Bounds on the spin states of two spin-1/2 ions joined by a ligand at 90°

The cluster has four orbitals and six electrons, with model parameters in eV:
- ions A and B: orbital d₁ at ε = 0; U = 4
- ligand L: orbitals x and y at ε = −6; U = 4, J = 1.2
Each atom has Σ εᵢnᵢ + U Σ nᵢ↑nᵢ↓, plus Kanamori's (U − 5J/2)nᵢnⱼ − 2J Sᵢ·Sⱼ + J(c†ᵢ↑c†ᵢ↓cⱼ↓cⱼ↑ + h.c.) for each pair of its orbitals. The hopping −t Σσ (c†ᵢσ cⱼσ + h.c.) has t = 0.85 for A(d₁)–L(x), A(d₁)–L(y) and B(d₁)–L(y); t = −0.85 for B(d₁)–L(x).

E(S) is this finite model's lowest energy with total spin S, measured from −12 eV, the rounded minimum without hopping. Which spin is lowest, and how much of the Hilbert space does a proof need?

Bounds are rounded outwards (lower ones down, upper ones up, after a tiny safety margin that can shift even round values). Unless stated otherwise, differences and percentages come from the printed numbers, and those marked ≤ are rounded up.

Write n(s) for an atom with n electrons and spin s. The atomic multiplets used below are
- A and B: 0(0) at 0; 1(1/2) at 0; 2(0) at 4
- L: 2(1) at −11.6; 2(0) at −9.2 and −6.8; 3(1/2) at −12; 4(0) at −12

Sort the states of spin S into classes by the multiplet on each atom, merging classes that differ by a symmetry of the bond pattern. If a state's parts have lengths xₖ, then ⟨H⟩ ≥ Σ fₖxₖ² − 2Σ τₖₗxₖxₗ, where fₖ is class k's atomic energy and τₖₗ, for l < k, is the norm of the hopping between two classes. So this comparison matrix's lowest eigenvalue bounds E(S) from below. The matrix has five classes for S = 0 and three classes for S = 1.

class | A L B | f | τ to earlier rows, S = 0 | τ to earlier rows, S = 1 | x² at the bound, S = 1 | true weight
1 | 1(1/2) 4(0) 1(1/2) | 0 | – | – | 0.863 | 0.863
2 | 2(0) 3(1/2) 1(1/2) | 4 | 1.70 to 1 | 1.70 to 1 | 0.132 | 0.132
3 | 2(0) 4(0) 0(0) | 4 | 1.70 to 2 | no such state | – | –
4 | 2(0) 2(1) 2(0) | 8.4 | no such state | 1.70 to 2 | 0.005 | 0.005
5 | 2(0) 2(0) 2(0) | 10.8 | 1.70 to 2 | no such state | – | –
6 | 2(0) 2(0) 2(0) | 13.2 | 1.70 to 2 | no such state | – | –

With their entries unrounded, the matrices' lowest eigenvalues are at least −0.77765 and −0.66496. Next, keep all states below a cut in f. Alone they give an upper bound. Keeping their coupling to the rest, whose own block is replaced by floors from its comparison matrix, gives a lower bound. For S = 1 the cuts keep 1, 5 and 6 of 6 states. The last row is a verified diagonalization, and the others took 0.04 s in all.

method | E(0) | E(1)
classes by charge alone | ≥ −0.7440 | ≥ −0.6650
classes by multiplet | ≥ −0.7777 | ≥ −0.6650
cut at 1 eV | [−0.778, 0.001] | [−0.665, 0.001]
cut at 6 eV | [−0.6563, −0.6248] | [−0.6650, −0.6248]
cut at 10 eV | [−0.6563, −0.6248] | [−0.6650, −0.6649]
all states | [−0.65623, −0.65622] | [−0.66496, −0.66495]

For S = 1 the multiplet bound is tight to 10⁻⁶ eV before rounding. Finer classes needn't help: for S = 0, splitting the charge classes by multiplet lowers the bound. The ground state is a triplet, and the singlet is 8.72 to 8.74 meV higher. Given its upper bound, the rows down to the cut at 6 eV already exclude the other spin shown. Comparing the bounds by multiplet with each other would wrongly favour S = 0.

With every hopping scaled, the bound by multiplet and a numerical eigenvector give these brackets.

factor | E(0) | E(1) | width/|E(1)|
0.25 | [−0.04550, −0.04484] | [−0.04490, −0.04489] | ≤0.03%
0.5 | [−0.1856, −0.1757] | [−0.17656, −0.17655] | ≤0.01%
1.5 | [−1.765, −1.350] | [−1.37930, −1.37929] | ≤0.01%
2 | [−3.022, −2.183] | [−2.24211, −2.24210] | ≤0.01%